A one-dimensional complex A₂BC with contact forces

The real line holds two bosons A of mass 3 and charge −1, one particle B of mass 9 and charge −1 and one particle C of mass 1 and charge 6. H = Σpᵢ²/2mᵢ + Σgᵢⱼδ(xᵢ − xⱼ) over six pairs (ħ = 1), with the charges' products g(AA) = 1, g(AB) = 1, g(AC) = −6 and g(BC) = −6. Is A₂BC stable, and where is the bottom E of its spectrum?

Decimal bounds, including those on the margin of stability, are rounded outwards (lower ones down, upper ones up). Percentages come from the printed bounds.

A pair of reduced mass μ has the cusp exp(−κ|x|), with κ = −μg: κ(AA) = −1 × 3/2 = −3/2, κ(AB) = −1 × 9/4 = −9/4, κ(AC) = 6 × 3/4 = 9/2 and κ(BC) = 6 × 9/10 = 27/5. So AC is bound at −½ × 9/2 × 6 = −27/2 and BC is bound at −½ × 27/5 × 6 = −81/5.

Hall–Post: the internal kinetic energy is the sum of the pairs' relative ones with weights (mᵢ + mⱼ)/16, and each weight divides that pair's energy. Dropping the AA and AB repulsion leaves E ≥ −2 × (27/2)/(1/4) − (81/5)/(5/8) = −3348/25 = −133.9200.

Barta: E is at least the least Hψ/ψ of any positive ψ. The product ψ of the six cusps cancels every δ, and decays in each gap at the rate a = Σκ of the pairs spanning it. With vᵢ = −∂ᵢ ln ψ/mᵢ, the six orderings up to reflection have
ordering | a | v | Hψ/ψ = −Σ½mv² | probability
AABC | 3/4, 9/2, 72/5 | −1/4, −5/4, −11/10, 72/5 | −3/32 − 75/32 − 1089/200 − 2592/25 = −1785/16 | 41/1808
AACB | 3/4, 9/2, 9/10 | −1/4, −5/4, 18/5, 1/10 | −3/32 − 75/32 − 162/25 − 9/200 = −717/80 | 41/113
ABAC | 3/4, 123/20, 72/5 | −1/4, −3/5, −11/4, 72/5 | −3/32 − 81/50 − 363/32 − 2592/25 = −9339/80 | 15/904
ABCA | 3/4, 123/20, 3/4 | −1/4, −3/5, 27/5, 1/4 | −3/32 − 81/50 − 729/50 − 3/32 = −1311/80 | 36/113
ACAB | 3/4, 123/20, 9/10 | −1/4, −27/5, 7/4, 1/10 | −3/32 − 729/50 − 147/32 − 9/200 = −309/16 | 30/113
BAAC | 9/10, 123/20, 72/5 | −1/10, −7/4, −11/4, 72/5 | −9/200 − 147/32 − 363/32 − 2592/25 = −9573/80 | 25/1808
The least value, in BAAC, proves E ≥ −9573/80 = −119.6625. The probabilities go as 1/Πa, and averaging gives E ≤ −19.7214.

The v need not be a gradient. Squaring ∂ᵢ + mᵢvᵢ proves E ≥ −max Σ½mv² whenever the separation speeds of two neighbours, before and after their exchange, add up to at least −2g: −2 for AA, −2 for AB, 12 for AC and 12 for BC. The optimum rounds to this, with v reversed and negated in mirror images.
ordering | v | Σ½mv²
AABC | 0, −1, −0.78, 10.07 | 54.94025
AACB | −2.83, −3.83, 0.97, 2.12 | 54.71195
ABAC | 0, −0.24, −2.46, 9.55 | 54.93785
ABCA | −1.66, −1.46, 4.54, 4.53 | 54.81275
ACAB | −4.37, −4.11, 3.09, 0.89 | 54.978
BAAC | 0, −1.11, −2.11, 9.63 | 54.89475
In ABAC, for instance, AB has −0.24 − 1.11 = −1.35 with BAAC, BA has −2.22 + 0.22 = −2 with AABC and AC has 12.01 − 0.01 = 12 with ABCA. Hence E ≥ −54.978.

For an upper bound, let the rate in a gap depend freely on the two groups that it separates: a = 6.2 for A–ABC, 8.2 for B–A₂C, 11.3 for C–A₂B, 10.6 for A₂–BC and 10.9 for AB–AC.
ordering | probability, rounded to sum to 1 | v | Σ½mv² | contacts Σga
AABC | 0.1389 | −31/15, −22/15, −7/90, 11.3 | 73.51 | 6.2 + 10.6 − 67.8 = −51
AACB | 0.1914 | −31/15, −22/15, 2.4, 41/45 | 16.25 | 6.2 − 63.6 − 49.2 = −106.6
ABAC | 0.1351 | −31/15, −47/90, −2/15, 11.3 | 71.51 | 6.2 + 10.9 − 67.8 = −50.7
ABCA | 0.2462 | −31/15, −47/90, 4.7, 31/15 | 25.09 | 6.2 − 65.4 − 37.2 = −96.4
ACAB | 0.1862 | −31/15, −4.7, 0.9, 41/45 | 22.40 | −37.2 − 65.4 + 8.2 = −94.4
BAAC | 0.1022 | −41/45, −0.9, −2/15, 11.3 | 68.82 | 8.2 + 10.9 − 67.8 = −48.7
The unrounded entries give E ≤ −40.2673, and sums of 3, 8 and 24 such functions, with identical particles told apart and then symmetrized, give −41.6636, −42.9633 and −43.3585 (1.2 s).

Against E ≤ −43.3585, relative gaps are 209% for Hall–Post, 176% for Barta and 27% for the unrounded v, whose bound is −54.8910 (10 ms). Dropping the AA repulsion lowers that to −56.763. Dropping the AB repulsion lowers that to −59.391. Uncertified, the optimum's multipliers (and the trial state) give probability 0.183 (0.236) to ABCA, 0.099 (0.168) to AACB and 0.115 (0.166) to ACAB, the trial state's three likeliest orderings, while ⟨δ⟩ is 1.36 (2.90) for AA, 1.48 (3.42) for AB, 5.97 (4.99) for AC and 7.08 (6.10) for BC.

The same bound on the fragments gives thresholds of at least −35.5881 for A + ABC, at least −30.3952 for B + A₂C, −81/5 for A₂ + BC, −27/2 for AB + AC and 0 for C + A₂B. So A₂BC is stable, by at least 7.7704, or about 18% of |E|.